Quantum bond vibrations in a C₁₆H₁₂ skeleton with two four-membered rings and one six-membered ring

In a Su–Schrieffer–Heeger model without Coulomb terms, 16 π electrons in all, each of spin ½, move on 16 carbon atoms, bonded along 1–2–3–4–5–6–7–8–5, 2–11–12–13–14–15–16–11, 6–10–9–7. The one-electron matrix h has −t on each of the 18 bonds, and each t is the coordinate of its own untruncated oscillator, with the potential (t − 1)²/κ and the quantum ω. In units of an unstrained bond's hopping, κ = 0.8 and ω = 0.1. Enclose the ground energy E, counted from the free oscillators' zero-point energy.

Bounds are rounded outwards (lower ones down, upper ones up), and both terms of a bond's energy are rounded so as to lower it. The tables' gaps come from the printed numbers.

At t = 1, det(x + h) = (x − 1)(x + 1)(x¹⁴ − 17x¹² + 107x¹⁰ − 311x⁸ + 430x⁶ − 266x⁴ + 64x² − 4). The occupied Hückel levels are −2.494, −2.212, −1.715, −1.315, −1.000, −0.872, −0.601, −0.307, which give −21.032. A Lewis structure that doubles 1–2, 3–4, 5–8, 6–10, 7–9, 11–16, 12–13, 14–15, at t = 1.8, gives E ≤ −8·2.8 = −22.4.

At any geometry the electrons' energy is at least −tr|X|, with X = h − μ, and tr|X| ≤ tr(A + XA⁻¹X)/2 for every matrix A > 0. That is quadratic in the t's, so H lies above a set of softened harmonic oscillators. For μ = 0 and a diagonal A, each atom adds −A/2. A bond gains −ct², with c the mean of 1/A on its two atoms, and its ground energy is −c/(1 − κc) + (ω/2)(√(1 − κc) − 1).
A = 2.3, as in McClelland's bound, gives E ≥ −16·1.15 − 18(0.6667 + 0.0097) = −30.5752. Better, take A = 1.7 on the one atom with one bond, 2.2 on the ten atoms with two bonds and 2.6 on the five atoms with three bonds:
one bond of type 1–3: c = 215/442, 1 − κc = 135/221, energy −0.7963 − 0.011
six bonds of type 2–2: c = 5/11, 1 − κc = 7/11, energy −0.7143 − 0.0102
eight bonds of type 2–3: c = 60/143, 1 − κc = 95/143, energy −0.6316 − 0.0093
three bonds of type 3–3: c = 5/13, 1 − κc = 9/13, energy −0.5556 − 0.0084
So E ≥ −(1·1.7 + 10·2.2 + 5·2.6)/2 − 1·0.8073 − 6·0.7245 − 8·0.6409 − 3·0.564 = −30.3235.

From above, relaxing the bonds to t = 1 + κp, with p the bond order, moves the levels to −3.50, −3.25, −2.58, −1.92, −1.54, −1.34, −1.14, −0.77, at an elastic cost of 5.570. From the unrounded levels, that determinant gives E ≤ −26.501, and mixing in states with one phonon and one electron–hole pair gives E ≤ −26.562 (40 ms). The unrounded levels' HOMO–LUMO gap goes from 0.613 to 1.542. The tables give upper minus lower bound relative to the upper bound's gain over Hückel, here 5.530. The choice A = |X|, with μ at the Fermi level, makes the inequality exact at one geometry. At the relaxed one its diagonal is 1.49, 2.34, 1.92, 1.97, 2.21, 2.01, 2.10, 1.86, 1.85, 1.92, 2.29, 1.99, 2.05, 2.02, 2.05, 1.99. The first two rows are worked above, and each later bound is a separate certificate with a full matrix A.
A | E ≥ | gap
a number | −30.5752 | 73%
by number of bonds | −30.3235 | 68%
|X| with every t ≈ 1.47 | no bound: the oscillators are unstable | undefined
|X| at the relaxed geometry | −26.772 | 3.8%
optimized (10 ms) | −26.769 | 3.7%

At the relaxed geometry the comparison potential touches the true one and is convex, so for classical nuclei that geometry is the global minimum (to 10⁻⁶ in energy). The optimized A leaves frequencies of 0.47 to 0.85 times ω. Against the determinant it loses 0.268, 0.99% of that in the potential's minimum and 99.01% in zero-point energy, while the phonon admixture gains 0.061. Uncertified:
bonds | Hückel p | relaxed t | mean t in the lower bound
1–2 | 0.81 | 1.70 | 1.69
2–3 | 0.45 | 1.29 | 1.29
2–11 | 0.37 | 1.25 | 1.25
3–4 | 0.78 | 1.69 | 1.68
4–5 | 0.48 | 1.31 | 1.32
5–6 | 0.62 | 1.52 | 1.50
5–8 | 0.44 | 1.41 | 1.40
6–7 | 0.05 | 0.93 | 0.95
6–10 | 0.70 | 1.57 | 1.55
7–8 | 0.74 | 1.58 | 1.57
7–9 | 0.66 | 1.54 | 1.52
9–10 | 0.51 | 1.45 | 1.45
11–12, 11–16 | 0.62 | 1.51 | 1.50
12–13, 15–16 | 0.68 | 1.54 | 1.54
13–14, 14–15 | 0.66 | 1.53 | 1.52

one change | range of relaxed t | E ≥, relaxed A | E ≥, optimized A | E ≤ | gap
ω = 0.03 | as above | −26.583 | −26.582 | −26.519 | 1.1%
ω = 0.3 | as above | −27.312 | −27.288 | −26.668 | 11%
ω = 0.5 | as above | −27.852 | −27.790 | −26.759 | 18%
ω = 1 | as above | −29.202 | −28.975 | −26.943 | 34%
κ = 0.1 | 1.00 to 1.08 | −21.751 | −21.751 | −21.714 | 5.4%
κ = 0.2 | 1.00 to 1.17 | −22.469 | −22.468 | −22.399 | 5.0%
κ = 0.3 | 1.00 to 1.25 | −23.185 | −23.184 | −23.087 | 4.7%
κ = 1.2 | 0.82 to 2.08 | −29.658 | −29.654 | −29.382 | 3.3%
κ = 1.5 | 0.72 to 2.37 | −31.834 | −31.830 | −31.519 | 3.0%